A moment hierarchy for spins 1/2 on a disdyakis dodecahedron

All 26 sites have spin s = 1/2. H = Σ J Sᵢ·Sⱼ over 72 bonds:
J = 1 on the path 1–2–…–26, 1–4, 1–6, 1–8, 2–4, 2–8, 2–9, 2–18, 3–17, 3–18, 4–6, 4–15, 4–16, 4–17, 5–14, 5–15, 6–8, 6–14, 7–12, 7–14, 8–10, 8–11, 8–12, 9–18, 10–18, 10–21, 10–22, 11–22, 12–14, 12–22, 13–22, 13–25, 14–25, 14–26, 15–24, 15–26, 16–24, 17–19, 17–24, 18–20, 18–21, 19–24, 20–22, 20–23, 20–24, 22–25, 23–25, 24–26
It has 6.7×10⁷ states and 48 site symmetries. Enclose its ground-state energy E₀.

Bounds are rounded outwards (lower ones down, upper ones up). Gaps and percentages come from the printed bounds.

Luttinger–Tisza. As a matrix, J + diag(μ) ⪰ 0 for μ = 2 on {1,3,5,7,9,11,13,16,19,21,23,26}, 3 on {2,6,10,12,15,17,20,25} and 4 on {4,8,14,18,22,24}. Then H + ½Σ μSᵢ² is a sum of squares, and E₀ ≥ −½Σ μ s(s+1) = −½(12×2×0.75 + 8×3×0.75 + 6×4×0.75) ≥ −27.000. With s² instead, unentangled states have ⟨H⟩ ≥ −9.000.

Or split H into solvable pieces and their symmetry images, and add up the minima. S(A) sums the spins on the sites A:
  0.25 S(1,2,4)² ≥ 0.25×(1/2)×(3/2) = 0.1875 [48 images]
Pairs in several pieces get their full J: 2×0.5 = 1 on 1–2, 1–4, 2–4 (and pairs equivalent by symmetry). Subtract the squares' s(s+1) terms, 36×0.75 = 27. So E₀ ≥ 48×0.1875 − 27 = −18. Luttinger–Tisza's optimum would make 0.25 S(1,2,4)² ≈ 0.00, below its minimum.

Singlets on 1–8, 2–9, 3–18, 4–16, 5–6, 7–12, 10–11, 13–25, 14–26, 15–24, 17–19, 20–23, 21–22 give E₀ ≤ −13×0.75 = −9.75.

Matrix-product states of spin 1 keeping 10, 30, 100 and 300 multiplets (20 s) certify E₀ ≤ −12.783, −13.329, −13.571 and −13.630. From below, minimize ⟨H⟩ over moments that obey ⟨O†O⟩ ≥ 0 for O in a growing span of operators, and two commutator conditions that any ground state meets. Quadratics are Sᵢ·Sⱼ, Sᵢ×Sⱼ and the symmetric traceless tensors SᵢᵃSⱼᵇ. Gaps are relative to the best trial energy, −13.630:
  the identity and the 26 spins, which is Luttinger–Tisza with the best μ (17 moments, <0.1 s): E₀ ≥ −27.000, gap 98.1%
  + quadratics on the 72 bonds (190 moments, 0.2 s): E₀ ≥ −15.312, gap 12%
  + quadratics on 216 pairs within distance 2 (973 moments, 2 s): E₀ ≥ −14.692, gap 7.8%
  + quadratics on all 325 pairs (1104 moments, 4 s): E₀ ≥ −14.598, gap 7.1%
  + ⟨[H, Sᵢ·Sⱼ×Sₖ]⟩ = 0 (1104 moments, 4 s): E₀ ≥ −14.567, gap 6.9%
  + ⟨[O†, [H, O]]⟩ ≥ 0 (1104 moments, 16 s): E₀ ≥ −14.416, gap 5.8%
So −0.5545 ≤ E₀/26 ≤ −0.5242. Entanglement gains at least −9 + 13.63 = 4.63, and the enclosure's width, 0.786, is 17% of that.

The quadratics gain 12.402 in reaching −14.598. That bound falls to −14.620 (under 1% of the gain lost) without Sᵢ·Sⱼ, falls to −14.620 (under 1% of the gain lost) without Sᵢ×Sⱼ and falls to −14.609 (under 1% of the gain lost) without the tensors.

Uncertified mean ⟨Sᵢ·Sⱼ⟩ in the last relaxation (trial state in brackets), for 210 of the 325 pairs:
  distance 1: −0.290 (−0.289) on 24 pairs like 1–2, −0.211 (−0.218) on 24 pairs like 1–4, −0.099 (−0.061) on 24 pairs like 2–4
  distance 2: 0.174 (0.164) on 24 pairs like 1–3, −0.051 (−0.068) on 48 pairs like 1–10, 0.119 (0.115) on 12 pairs like 1–11, −0.051 (−0.063) on 24 pairs like 1–14
  distance 3: 0.065 (0.081) on 24 pairs like 1–13
  distance 4: 0.056 (0.074) on 6 pairs like 1–23
The pieces' gap of 32% arises as the trial state's unrounded correlations give 0.25 S(1,2,4)² ≈ 0.28 against 0.1875.

With ⟨H⟩ at most the trial energy, quadratics and commutators certify that in any ground state ⟨Sᵢ·Sⱼ⟩, averaged over the 24 pairs like 2–4, is in [−0.255, 0.076], which leaves its sign open. Likewise S(S+1) ≤ 14.9, so the total spin is at most 3.